Testing the harmonic approximation for a sech-type well on the line

(a) A particle on the line has H = −d²/dx² + V with V = −4 sech⁴x − 16 sech⁶x (ħ²/2m = 1). E₀ is its lowest energy. Let C be the estimate of E₀ from the harmonic approximation at the minimum of V. Prove or refute the claim E₀ ≥ C.
(b) As in (a), with V = −8 sech⁴x − 16 sech⁶x.
(c) As in (a), with V = −12 sech⁴x − 16 sech⁶x.

Bounds are rounded outwards (lower ones down, upper ones up), and in the proof C is rounded towards E₀. Gaps and percentages come from the rounded numbers as printed.

(a) The ground state has no node, so work among even states. Put y = sech²x ∈ (0, 1], so that y′ = −2y tanh x, tanh²x = 1 − y and V = −4y² − 16y³.

V is least at x = 0, where V ≈ −20 + 56x², a 1-dimensional oscillator. So C = −20 + √56 = 2√14 − 20 > −12.52.

The state ψ = (sech x)^a has ⟨yⁿ⁺¹⟩/⟨yⁿ⟩ = 2(a + n)/(2a + 2n + 1), and kinetic energy a²/(2a + 1). So ⟨H⟩ = a²/(2a + 1) − 16a(a + 1)/((2a + 1)(2a + 3)) − 128a(a + 1)(a + 2)/((2a + 1)(2a + 3)(2a + 5)), which has a minimum near a = 5.73, and a = 5 gives E₀ ≤ 25/11 − 480/143 − 1792/143 = −177/13 < −13.61. That is less than C, so the claim is false.

A valid lower bound. For real W(x), integrating ‖ψ′ + Wψ‖² by parts gives H = A†A + U, with A = d/dx + W and U = V + W′ − W². As A†A ≥ 0, E₀ ≥ inf U, and a number lies under U if the difference can be written with no negative term. With W = ay tanh x, U = −2ay + (−a² + 3a − 4)y² + (a² − 16)y³, and inf U is largest near a = 6.08. For W = 6y tanh x,
  W′ = 18y² − 12y and W² = 36y² − 36y³
  U = −12y − 22y² + 20y³
  U + 113/8 = 113/8 − 12y − 22y² + 20y³ = (y − 19/20)²(57/4 + 20y) + (7/4)(y − 17/20)² ≥ 0
so E₀ ≥ −113/8 > −14.13.

So −14.13 ≤ E₀ ≤ −13.61, a gap of 8.2% of the zero-point energy (6.33). Numerically (uncertified) E₀ ≈ −13.669. On the same scale the lower bound misses it by 7.3%, and the upper by 0.93%. C ≈ −12.517 lies above the numerical E₀ by 18% of that scale.

(b) Put y = sech²x ∈ (0, 1], so that y′ = −2y tanh x, tanh²x = 1 − y and V = −8y² − 16y³.

V is least at x = 0, where V ≈ −24 + 64x², a 1-dimensional oscillator. So C = −24 + 8 = −16.

The state ψ = (sech x)^a has ⟨yⁿ⁺¹⟩/⟨yⁿ⟩ = 2(a + n)/(2a + 2n + 1), and kinetic energy a²/(2a + 1). So ⟨H⟩ = a²/(2a + 1) − 32a(a + 1)/((2a + 1)(2a + 3)) − 128a(a + 1)(a + 2)/((2a + 1)(2a + 3)(2a + 5)), which has a minimum near a = 6.31, and a = 6 gives E₀ ≤ 36/13 − 448/65 − 14336/1105 = −18892/1105 < −17.0968. That is less than C, so the claim is false.

A valid lower bound. With W = (a + by) tanh x, U = −a² + (a² − 2ab + a − 2b)y + (2ab − b² + 3b − 8)y² + (b² − 16)y³, and inf U is largest near a = 3.66 and b = 3.21. For W = (29/8 + 13y/4) tanh x,
  W′ = 39y²/4 − 23y/8 and W² = 841/64 + 667y/64 − 13y² − 169y³/16
  U = −841/64 − 851y/64 + 59y²/4 − 87y³/16
  U + 8563/500 = 31883/8000 − 851y/64 + 59y²/4 − 87y³/16 = (y − 17/20)²(15437/2816 − 87y/16) + (343/14080)(y − 141/140)² ≥ 0
so E₀ ≥ −8563/500 = −17.126.

So −17.1260 ≤ E₀ ≤ −17.0968, a gap of 0.42% of the zero-point energy (6.88). Numerically (uncertified) E₀ ≈ −17.11528. On the same scale the lower bound misses it by 0.16%, and the upper by 0.27%. C = −16 lies above the numerical E₀ by 16% of that scale.

(c) Put y = sech²x ∈ (0, 1], so that y′ = −2y tanh x, tanh²x = 1 − y and V = −12y² − 16y³.

V is least at x = 0, where V ≈ −28 + 72x², a 1-dimensional oscillator. So C = −28 + √72 = 6√2 − 28 > −19.515.

The state ψ = (sech x)^a has ⟨yⁿ⁺¹⟩/⟨yⁿ⟩ = 2(a + n)/(2a + 2n + 1), and kinetic energy a²/(2a + 1). So ⟨H⟩ = a²/(2a + 1) − 48a(a + 1)/((2a + 1)(2a + 3)) − 128a(a + 1)(a + 2)/((2a + 1)(2a + 3)(2a + 5)), which has a minimum near a = 6.85, and a = 7 gives E₀ ≤ 49/15 − 896/85 − 21504/1615 = −99757/4845 < −20.589. That is less than C, so the claim is false.

A valid lower bound. With W = ay tanh x, U = −2ay + (−a² + 3a − 12)y² + (a² − 16)y³, and inf U is largest near a = 7.13. For W = 7y tanh x,
  W′ = 21y² − 14y and W² = 49y² − 49y³
  U = −14y − 40y² + 33y³
  U + 423/20 = 423/20 − 14y − 40y² + 33y³ = (y − 19/20)²(227/10 + 33y) + (2653/4000 − 261y/400) ≥ 0
so E₀ ≥ −423/20 = −21.15.

So −21.150 ≤ E₀ ≤ −20.589, a gap of 7.6% of the zero-point energy (7.40). Numerically (uncertified) E₀ ≈ −20.6015. On the same scale the lower bound misses it by 7.4%, and the upper by 0.17%. C ≈ −19.5147 lies above the numerical E₀ by 15% of that scale.